Boundary terms in a cluster bound for the attractive Hubbard model on a chain with triangles, four-rings and four sites per cell at n = 1

Spin-½ electrons move on an infinite one-dimensional lattice with sites A, B, C and D in each cell. Each cell's bonds, with the far end's cell offset in brackets, are of five types:
  α: A–B
  β: A–C, B–C
  γ: A–D, B–D
  δ: C–C(1)
  ζ: D–C(1)
Coordination numbers are 3 for A, B and D, and 5 for C.

  H = −Σ_bonds t T_ij + Σ_sites U d_i,

with T_ij = Σ_σ (c†_iσ c_jσ + h.c.), n_i = n_i↑ + n_i↓ and d_i = n_i↑ n_i↓. Here t = 1 and U = −3. There is n = 1 electron per site, and e is the ground-state energy per site.

Take the clusters I = A0 C0 D0 C1 and II = A0 B0 C0 D0, with sites numbered 1 to 4 in that order. Sites are named by position, so B1 is site B of cell 1. Which equalities between the means of equivalent operators raise their lower bound on e most, starting from equal weights?

Bounds are rounded outwards (lower ones down, upper ones up). Gaps and percentages come from the printed numbers.

Averaging a ground state over the lattice's symmetries keeps its energy and gives equivalent terms equal means. The equivalent sites are A ~ B. So if a cluster operator h has the same total coefficient, for each type of term, as one cell of H − μ Σ n_i, then 4e − 4μ = ⟨h⟩, which is at least the lowest level λ of h over all sectors of particle number and Sᶻ. Each bound has its own best μ, and a cluster's means refer to a mixture of the lowest states of h with the right density. Cluster I has the bonds β 12, γ 13, δ 24, ζ 34. Cluster II has the bonds α 12, β 13 23, γ 14 24. Equal weights on all their symmetric copies give
  h on I = −(T_12 + T_13 + T_24 + T_34) − 3 d_1 − 1.2(d_2 + d_4) − 2 d_3 − μ[n_1 + 0.4(n_2 + n_4) + (2/3) n_3],
  h on II = −T_12 − 0.5(T_13 + T_14 + T_23 + T_24) − 1.5(d_1 + d_2) − 0.6 d_3 − d_4 − μ[0.5(n_1 + n_2) + 0.2 n_3 + (1/3) n_4],
and, adding the two λ, e ≥ −2.8252 at μ ≈ −1.41. The largest sector has 36 states. Some of the means that should agree are (uncertified)
  d_1 in I 0.616, d_1 in II 0.189;
  d_2 in I 0.392, d_4 in I 0.472, d_3 in II 0.029;
  d_3 in I 0.443, d_4 in II 0.025;
  T_12 in I 0.843, T_13 in II 0.878;
  T_13 in I 0.793, T_14 in II 0.814;
  n_1 in I 1.434, n_1 in II 0.752;
  n_2 in I 1.076, n_4 in I 1.257, n_3 in II 0.265;
  n_3 in I 1.126, n_4 in II 0.230.

Upper bounds come from trial states. Uncorrelated sites, filled at random so as to minimize just the on-site terms, have energy −1.5. A BCS state (on-site pair amplitudes up to 0.25) gives e ≤ −2.3542. Matrix-product states of bond dimension 16, 40 and 100 give e ≤ −2.4254, −2.4339 and −2.4349. A gap is the distance from a lower bound to −2.4349, relative to the energy −1.5 + 2.4349 = 0.9349 gained over the uncorrelated sites.

If operators F and G are equivalent in the lattice, a multiple of F − G may be added to h, and the best one forces ⟨F⟩ = ⟨G⟩. Below, operators are averaged over the permutations generated by (1 2) in II. We write X_ij = Σ_σ (c†_iσ c_jσ + h.c.) n_i,−σ, Y_ij = Σ_σ (c†_iσ c_jσ + h.c.)(n_i,−σ − n_j,−σ)² and R_kij = c†_k↑ c†_k↓ (c_i↓ c_j↑ + c_j↓ c_i↑) + h.c. For the five types of operator whose means disagree most, among simple ones on up to three orbitals, imposing just the most violated relation gives
  n_1 n_2 n_3 in I − n_1 n_3 n_4 in II, with mean 1.413: e ≥ −2.8131;
  n_1 n_3 in I − n_1 n_4 in II, with mean 1.312: e ≥ −2.8135;
  n_2 n_3 in I − n_3 n_4 in II, with mean 1.308: e ≥ −2.8166;
  n_1 n_2 in I − n_1 n_3 in II, with mean 1.230: e ≥ −2.8114;
  n_4 in I − n_3 in II, with mean 0.992: e ≥ −2.8123.
Each step below makes such trials and keeps the best, reoptimizing all coefficients. An arrow is a translation, and ~ another symmetry.
step | F | G | their sites | ⟨F⟩, ⟨G⟩ before | both after | lower bound | its rise as a share of the starting gap
1 | n_1 n_2 in I | n_1 n_3 in II | A0 C0 → A0 C0 | 1.319, 0.089 | 0.652 | −2.8114 | 3.5%
2 | Y_23 in I | Y_34 in II | C0 D0 → C0 D0 | 0.114, −0.696 | −0.276 | −2.7947 | 4.3%
3 | n_1 n_2 n_3 in I | n_1 n_3 n_4 in II | A0 C0 D0 → A0 C0 D0 | 0.861, 0.224 | 0.544 | −2.7817 | 3.3%
4 | R_134 in II | R_123 in I | A0 C0 D0 → A0 C0 D0 | 0.152, −0.190 | 0.122 | −2.7734 | 2.1%
5 | d_1 in I | d_1 in II | A0 → A0 | 0.539, 0.196 | 0.209 | −2.7666 | 1.7%
6 | n_2 n_3 in I | n_3 n_4 in II | C0 D0 → C0 D0 | 2.183, 1.302 | 1.927 | −2.7354 | 8.0%
7 | d_3 in II | d_4 in I | C0 → C1 | 0.544, 0.297 | 0.422 | −2.7266 | 2.3%
8 | n_1 n_4 in II | n_1 n_3 in I | A0 D0 → A0 D0 | 1.068, 0.772 | 0.909 | −2.7204 | 1.6%
9 | R_312 in I | R_413 in II | D0 A0 C0 → D0 A0 C0 | −0.072, −0.217 | −0.171 | −2.7159 | 1.2%
10 | X_31 in I | X_41 in II | D0 A0 → D0 A0 | 0.614, 0.417 | 0.483 | −2.7125 | 0.9%
11 | X_34 in II | X_23 in I | C0 D0 → C0 D0 | −0.453, −0.572 | −0.551 | −2.7098 | 0.7%
12 | n_1 in II | n_1 in I | A0 → A0 | 0.689, 0.620 | 0.691 | −2.7038 | 1.5%

Steps 1, 2, 3, 4, 6, 8, 9, 10 and 11 bring in operators that h did not contain. Rounded to three decimals, the final certificate, at μ = −1.239, adds to h
  0.211(n_1 n_2 in I − n_1 n_3 in II) + 0.262(Y_23 in I − Y_34 in II) − 0.121(n_1 n_2 n_3 in I − n_1 n_3 n_4 in II) + 0.053(R_134 in II − R_123 in I) + 2.404(d_1 in I − d_1 in II) + 0.252(n_2 n_3 in I − n_3 n_4 in II) + 0.383(d_3 in II − d_4 in I) + 0.037(n_1 n_4 in II − n_1 n_3 in I) + 0.255(R_312 in I − R_413 in II) + 0.14(X_31 in I − X_41 in II) + 0.13(X_34 in II − X_23 in I) + 0.562(n_1 in II − n_1 in I).
With 0, 1, 2, … electrons the lowest levels are about 0.00, −1.39, −3.019, −2.85, −3.019, −2.80, −3.017, −1.00, 0.35 on I; 0.00, −0.91, −2.841, −2.68, −2.841, −2.841, −2.841, −2.50, −2.43 on II. The proved minima give e ≥ [−3.0195 − 2.8411 − 1.239 × 4]/4 ≥ −2.7042. A separate certificate, not shown, has less rounded coefficients, and its own minima over all particle numbers give −2.7038.

Optimizing the weights of H's terms imposes 10 relations and gives −2.7414. Whole families, with S_i the spin at i, P_ij = c†_i↑ c†_i↓ c_j↓ c_j↑ + h.c. and S_ij = ½ c†_i σ c_j + h.c. (σ being the Pauli matrices), add to that:
family | more relations | lower bound | share of that gap closed
+ T_ij | 1 | −2.7054 | 12%
+ Y_ij | 3 | −2.7062 | 11%
+ X_ij | 6 | −2.7099 | 10%
+ R_kij | 3 | −2.7157 | 8.4%
+ n_k T_ij | 3 | −2.7201 | 6.9%
+ n_i n_j | 3 | −2.7229 | 6.0%
+ n_i d_j | 6 | −2.7230 | 6.0%
+ P_ij | 3 | −2.7248 | 5.4%
+ S_k·S_ij | 3 | −2.7261 | 5.0%
+ d_k T_ij | 3 | −2.7290 | 4.0%
+ d_i d_j | 3 | −2.7294 | 3.9%
+ S_i·S_j | 3 | −2.7296 | 3.8%
+ n_k S_i·S_j | 3 | −2.7319 | 3.1%
+ n_k n_i n_j | 1 | −2.7335 | 2.6%
+ d_k S_i·S_j | 3 | −2.7360 | 1.8%
+ the families on up to two orbitals together | 28 | −2.6907 | 17%
+ the families on up to three orbitals together | 47 | −2.6839 | 19%
The first eight families' largest mismatches at the optimized weights are T_23 in I −0.514 against T_34 in II −1.166; Y_23 in I −0.273 against Y_34 in II −0.860; X_32 in I −0.507 against X_43 in II −0.795; R_312 in I 0.016 against R_413 in II −0.325; n_1 T_23 in I −0.306 against n_1 T_34 in II −1.009; n_2 n_3 in I 1.663 against n_3 n_4 in II 1.321; n_2 d_3 in I 0.674 against n_3 d_4 in II 0.483; P_34 in II 0.401 against P_23 in I 0.192.
The last row took 0.5 s from a warm start, and the twelve chosen relations reach 86% of its gain over their starting point.

The gap 0.2490 of the best bound splits among the terms of H by the difference of their uncertified means:
term | coefficient per site | mean in the bound | in the best trial state | part of the gap
d_i on A and B | −1.5 | 0.1879 | 0.1900 | −0.003
d_i on C | −0.75 | 0.4011 | 0.5263 | −0.094
d_i on D | −0.75 | 0.6510 | 0.4954 | 0.117
T_ij on α bonds | −0.25 | 1.1315 | 1.1905 | −0.015
T_ij on β bonds | −0.5 | 0.9698 | 0.6634 | 0.153
T_ij on γ bonds | −0.5 | 0.7047 | 0.8520 | −0.074
T_ij on δ bonds | −0.25 | 1.1554 | 0.5849 | 0.143
T_ij on ζ bonds | −0.25 | 0.8159 | 0.7287 | 0.022

Result: −2.6839 ≤ e ≤ −2.4349, a gap of 27%. The lower bound comes from adding the families on up to three orbitals together, by a separate certificate that is not shown. The best mean-field energy found, −2.3542, is too high by 0.0807 to 0.3297.